A particle in a heptomino

· · A ·
· · B ·
C D E F
G · · ·

A to G are unit squares. Bound the lowest eigenvalue λ of the continuum −∇² in the lettered region, with ψ = 0 on its walls. Where is the coarse lower bound's slack?

Bounds are rounded outwards (lower ones down, upper ones up). Gaps come from the printed bounds.

Enlarging the region lowers λ, so the enclosing 4×4 box gives λ ≥ π²(1/16 + 1/16) ≥ 1.233. Rounding it into a disc of the same area 7 also lowers it (Faber–Krahn), so λ ≥ 2.4048²π/7 ≥ 2.595. Along a wall-to-wall chord of length ℓ, the kinetic energy is at least π²/ℓ² per unit probability. Summed over the axis-parallel chords through a point, 1/ℓ² is 1/16 + 1/9 = 25/144 in E; 1/16 + 1/4 = 5/16 in C; 1/16 + 1 = 17/16 in D and F; 1/9 + 1 = 10/9 in A and B; 1/4 + 1 = 5/4 in G. So λ ≥ 25π²/144 ≥ 1.713.

The inscribed 4×1 rectangle CDEF gives λ ≤ 17π²/16 ≤ 10.49. A better trial state mixes the normalized ground states of three rectangles, each extended by zero: u₁ on CDEF (4×1, level 10.49), u₂ on ABE (1×3, level 10.97) and u₃ on CG (1×2, level 12.34). Where they overlap, (∫uᵢuⱼ, ∫∇uᵢ·∇uⱼ) is (0.207, 0.356) for u₁u₂; (0.144, 0.445) for u₁u₃. These are rounded to the safe side, and ψ = 10u₁ + 8u₂ + 3u₃ has ∫ψ² ≥ 214.76 and ∫|∇ψ|² ≤ 1945.8, so λ ≤ 9.061.

Hersch's method gives each shared edge its own number p, and adds p∫ψ² over that edge to the energy on one side and −p∫ψ² on the other, which changes nothing in total. Each square then separates into intervals with these Robin coefficients at their ends (∞ at walls), and λ is at least the lowest square's level. The table gives each interval's two coefficients and its ground state, with rounded constants and coordinates measured within the square, and adds up the exact levels, each rounded down.

square | x ends: ground state | y ends: ground state | level ≥
A | (∞, ∞): sin(πx) | (−1.7, ∞): sinh(1.55(1−y)) | 9.86 − 2.42 = 7.44
B | (∞, ∞): sin(πx) | (−1.6, 1.7): sinh(1.60(1−y) + 1.7) | 9.86 − 2.55 = 7.31
C | (∞, 0): sin(πx/2) | (1.7, ∞): sin(2.22(1−y)) | 2.46 + 4.94 = 7.40
D | (0, −1.4): cosh(1.54x) | (∞, ∞): sin(πy) | −2.36 + 9.86 = 7.50
E | (1.4, 1.7): cos(1.56x − 0.73) | (∞, 1.6): sin(2.20y) | 2.43 + 4.83 = 7.26
F | (−1.7, ∞): sinh(1.55(1−x)) | (∞, ∞): sin(πy) | −2.42 + 9.86 = 7.44
G | (∞, ∞): sin(πx) | (∞, −1.7): sinh(1.55y) | 9.86 − 2.42 = 7.44

Hence λ ≥ 7.26, set by E. Subdividing tightens this. Each row below uses the optimal p on its grid for the lower bound, and Rayleigh–Ritz with piecewise biquadratic functions for the upper one. Graded parts grow as 1:3:5:… from both ends.

parts per side | numbers p | functions | lower | upper | gap/upper | time
1 | 6 | 13 | 7.33 | 8.23 | 11% | 8 ms
2 equal | 40 | 81 | 7.44 | 8.09 | 8.0% | 10 ms
4 equal | 192 | 385 | 7.69 | 8.02 | 4.1% | 30 ms
8 equal | 832 | 1665 | 7.84 | 7.99 | 1.9% | 90 ms
8 graded | 832 | 1665 | 7.909 | 7.975 | 0.83% | 90 ms
16 graded | 3456 | 6913 | 7.953 | 7.973 | 0.25% | 0.5 s

The certificate's 7.26 closes 87% of the gap between Faber–Krahn's 2.595 and the upper bound 7.973.

With undivided squares, the best p makes all 7 levels equal, and their Lagrange multipliers act as probabilities. On the best trial state the 7 inequalities have a total slack of 7.973 − 7.33 ≈ 0.64. The shares, uncertified, are:

square | multiplier | trial probability | slack
E | 56.6% | 59.4% | 72.7%
B | 18.2% | 16.7% | 8.3%
D | 13.4% | 12.8% | 7.5%
F | 7.9% | 7.6% | 6.3%
C | 2.6% | 2.4% | 4.6%
A | 0.6% | 0.7% | <0.1%
G | 0.7% | 0.4% | 0.6%